Ground-state positivity for eleven Pauli strings on five qubits

Each site has a spin ½ with Pauli matrices X, Y, Z, and a string is a product of these. Without a trial state, bound ⟨O⟩ from below in every ground state, for
  (a) H = −2Z₃ − 2Z₅ − 2X₁Y₂ + Z₂X₃ + 3X₂Z₃ − 3Z₂Z₃ + X₂Z₄ − 2Y₃X₅ + 3Z₄Y₅ + X₁X₂Y₃ + X₁Z₂Y₅
    O = Z₅
  (b) H = −Z₃ + 3Z₅ − 2X₁Y₂ − Z₂X₃ + 3X₂Z₃ + Z₂Z₃ − X₂Z₄ − Y₃X₅ + Z₄Y₅ − X₁X₂Y₃ − X₁Z₂Y₅
    O = −Z₅

Lower bounds are rounded down. Percentages come from the rounded numbers as printed.

(a) No operator A can lower a ground state's energy E₀, so ⟨A†[H, A]⟩ = ⟨A†(H − E₀)A⟩ ≥ 0. Write Re for the Hermitian part. Squares have nonnegative means in any state. A commutator with H has mean 0 in any eigenstate. Take
  A₁ = 6X₅ + 3iY₅ + 5iZ₄Z₅
    [H, A₁] = −24iY₅ − 42X₅ + 12Y₃Z₅ − 20Y₃Z₄Y₅ − 36iZ₄Z₅ − 12iX₁Z₂Z₅ − 10X₁Z₂Z₄X₅
    Re(A₁†[H, A₁]) = −504 + 270Z₅ + 136Y₃X₅ − 426Z₄Y₅ − 122X₁Z₂Y₅ − 120X₁Z₂Z₄ + 30X₁Z₂Z₄Z₅
  A₂ = 11 + 11Z₅ − 6Y₃X₅ + 10Z₄Y₅ + 6X₁Z₂Y₅ − 6iY₃Y₅ − 12iZ₄X₅ − 5iX₁Z₂X₅
    A₂†A₂ = 619 − 130Z₅ − 264Y₃X₅ + 484Z₄Y₅ + 242X₁Z₂Y₅ + 240X₁Z₂Z₄ − 244X₁Z₂Z₄Z₅
  i[H, Z₄X₅]/2 = 2Z₄Y₅ + 3Z₅ + X₁Z₂Z₄Z₅, whose mean is 0
Let W = 2Re(A₁†[H, A₁]) + A₂†A₂ + 184(i[H, Z₄X₅]/2), and compare it with O term by term:
operator | coefficient in W | in 962·O
Z₅ | 2·270 − 130 + 184·3 = 962 | 962
Y₃X₅ | 2·136 − 264 = 8 | 0
Z₄Y₅ | 2·(−426) + 484 + 184·2 = 0 | 0
X₁Z₂Y₅ | 2·(−122) + 242 = −2 | 0
X₁Z₂Z₄ | 2·(−120) + 240 = 0 | 0
X₁Z₂Z₄Z₅ | 2·30 − 244 + 184 = 0 | 0
1 | 2·(−504) + 619 = −389 | 0
So 962·O = W + 389 − 8Y₃X₅ + 2X₁Z₂Y₅. As ⟨W⟩ ≥ 0 and no string's mean exceeds 1 in size, ⟨O⟩ ≥ (389 − 8 − 2)/962 = 379/962 ≥ 0.3939.

Numerically (uncertified) the mean is 0.477, of which the bound proves 83%.

(b) Take
  A₁ = 11X₅ − 9iY₅ + 5iZ₄Z₅
    [H, A₁] = 66iY₅ − 64X₅ − 18Y₃Z₅ − 10Y₃Z₄Y₅ − 22iZ₄Z₅ + 22iX₁Z₂Z₅ + 10X₁Z₂Z₄X₅
    Re(A₁†[H, A₁]) = −1408 − 1302Z₅ + 212Y₃X₅ − 562Z₄Y₅ + 292X₁Z₂Y₅ + 220X₁Z₂Z₄ + 90X₁Z₂Z₄Z₅
  A₂ = 12 − 9Y₃X₅ + 6Z₄Y₅ − 12X₁Z₂Y₅ + 9iY₃Y₅ + 4iZ₄X₅ − 11iX₁Z₂X₅
    A₂†A₂ = 623 − 216Y₃X₅ + 144Z₄Y₅ − 288X₁Z₂Y₅ + 474Z₅ − 232X₁Z₂Z₄ − 228X₁Z₂Z₄Z₅
  i[H, Z₄X₅]/2 = −3Z₄Y₅ + Z₅ − X₁Z₂Z₄Z₅, whose mean is 0
Let W = Re(A₁†[H, A₁]) + A₂†A₂ − 139(i[H, Z₄X₅]/2):
operator | in W | in 967·O
Z₅ | −1302 + 474 − 139 = −967 | −967
Y₃X₅ | 212 − 216 = −4 | 0
Z₄Y₅ | −562 + 144 − 139·(−3) = −1 | 0
X₁Z₂Y₅ | 292 − 288 = 4 | 0
X₁Z₂Z₄ | 220 − 232 = −12 | 0
X₁Z₂Z₄Z₅ | 90 − 228 − 139·(−1) = 1 | 0
1 | −1408 + 623 = −785 | 0
So 967·O = W + 785 + 4Y₃X₅ + Z₄Y₅ − 4X₁Z₂Y₅ + 12X₁Z₂Z₄ − X₁Z₂Z₄Z₅. Thus ⟨O⟩ ≥ (785 − 4 − 1 − 4 − 12 − 1)/967 = 763/967 ≥ 0.7890.

Numerically the mean is 0.906, of which the bound proves 87%.